A one-dimensional mixture of one Bose gas and one Fermi gas with contact repulsion

Spinless particles fill an infinite line, with ħ = 1, total density 1 and pair potentials λc δ(x − x′). We bound the ground-state energy per particle, E, at λ = 0.02, 0.1, 0.5 and 2.

Species | Density | Mass | c with A | c with B
A (boson) | 0.1 | 1 | 6 | 1
B (fermion) | 0.9 | 4 | 1 | –

Bounds on E and e(γ) are rounded outwards (lower ones down, upper ones up). Gaps come from the printed numbers.

A Lieb–Liniger gas of density n, inverse mass μ and coupling g has the energy density μn³e(γ)/2, with γ = g/(μn). Here e rises from γ at weak coupling to π²/3, and is enclosed from its integral equation, at the unrounded γ. The lowest state of any symmetry is bosonic, so this is a lower bound for any set of species that share μ and g. Split H into such pieces, where the μ's of those that hold a species add to at most its 1/mass, and the g's of those that hold a pair to at most its λc. The pieces' energies add to a lower bound. Like fermions never meet, so their coupling counts as ∞.

λ | Piece | n | μ | g | γ | e(γ) ≥ | Energy
0.02 | AB | 1 | 0.00084 | 0.02 | 23.8 | 2.8031 | 0.001177
0.02 | A | 0.1 | 0.99916 | 0.1 | 1.00 | 0.63955 | 0.000320
0.02 | B | 0.9 | 0.24916 | ∞ | ∞ | 3.2898 | 0.298776
So E ≥ 0.30027.
0.1 | AB | 1 | 0.0042 | 0.1 | 23.8 | 2.8031 | 0.00589
0.1 | A | 0.1 | 0.9958 | 0.5 | 5.02 | 1.7723 | 0.00088
0.1 | B | 0.9 | 0.2458 | ∞ | ∞ | 3.2898 | 0.29475
So E ≥ 0.3015.
0.5 | AB | 1 | 0.021 | 0.5 | 23.8 | 2.803 | 0.0294
0.5 | A | 0.1 | 0.979 | 2.5 | 25.5 | 2.832 | 0.0014
0.5 | B | 0.9 | 0.229 | ∞ | ∞ | 3.289 | 0.2745
So E ≥ 0.305.
2 | AB | 1 | 0.084 | 2 | 23.8 | 2.803 | 0.1177
2 | A | 0.1 | 0.916 | 10 | 109 | 3.172 | 0.0015
2 | B | 0.9 | 0.166 | ∞ | ∞ | 3.289 | 0.1990
So E ≥ 0.318.

From above, a group of species shares one Lieb–Liniger wavefunction, with μ averaged over its particles and g over its pairs. Groups that overlap are independent, and add the mean field λc n n′ for each two of their species. Separate domains divide the line; n is then the density inside one, and its energy is weighted by its share.

λ | Group | Domain (share) | n | μ | g | γ | e(γ) ≤ | Energy
0.02 | A | 1 (1) | 0.1 | 1 | 0.12 | 1.20 | 0.73339 | 0.000367
0.02 | B | 1 (1) | 0.9 | 0.25 | ∞ | ∞ | 3.2899 | 0.299792
Mean field adds 0.001800, so E ≤ 0.30196.
0.1 | A | 1 (1) | 0.1 | 1 | 0.6 | 6.00 | 1.919 | 0.00096
0.1 | B | 1 (1) | 0.9 | 0.25 | ∞ | ∞ | 3.290 | 0.29980
Mean field adds 0.00900, so E ≤ 0.3098.
0.5 | A | 1 (1) | 0.1 | 1 | 3 | 30.0 | 2.894 | 0.0014
0.5 | B | 1 (1) | 0.9 | 0.25 | ∞ | ∞ | 3.290 | 0.2998
Mean field adds 0.0450, so E ≤ 0.347.
2 | A | 1 (0.14) | 5/7 | 1 | 12 | 16.8 | 2.636 | 0.0672
2 | B | 2 (0.86) | 45/43 | 0.25 | ∞ | ∞ | 3.290 | 0.4054
So E ≤ 0.473.

Method | λ = 0.02 | λ = 0.1 | λ = 0.5 | λ = 2
E ≥, pieces of one species (0.09 s per λ) | 0.30015 | 0.3007 | 0.301 | 0.301
E ≥, pieces of up to two species (0.03 s) | 0.30027 | 0.3015 | 0.305 | 0.318
E ≤, all independent | 0.30196 | 0.3098 | 0.347 | 0.482
E ≤, one group | 0.53461 | 0.5347 | 0.535 | 0.535
E ≤, all apart | 0.33706 | 0.3778 | 0.438 | 0.473
E ≤, best grouping | 0.30196 | 0.3098 | 0.347 | 0.473
best gap/upper bound | 0.56% | 2.7% | 12% | 33%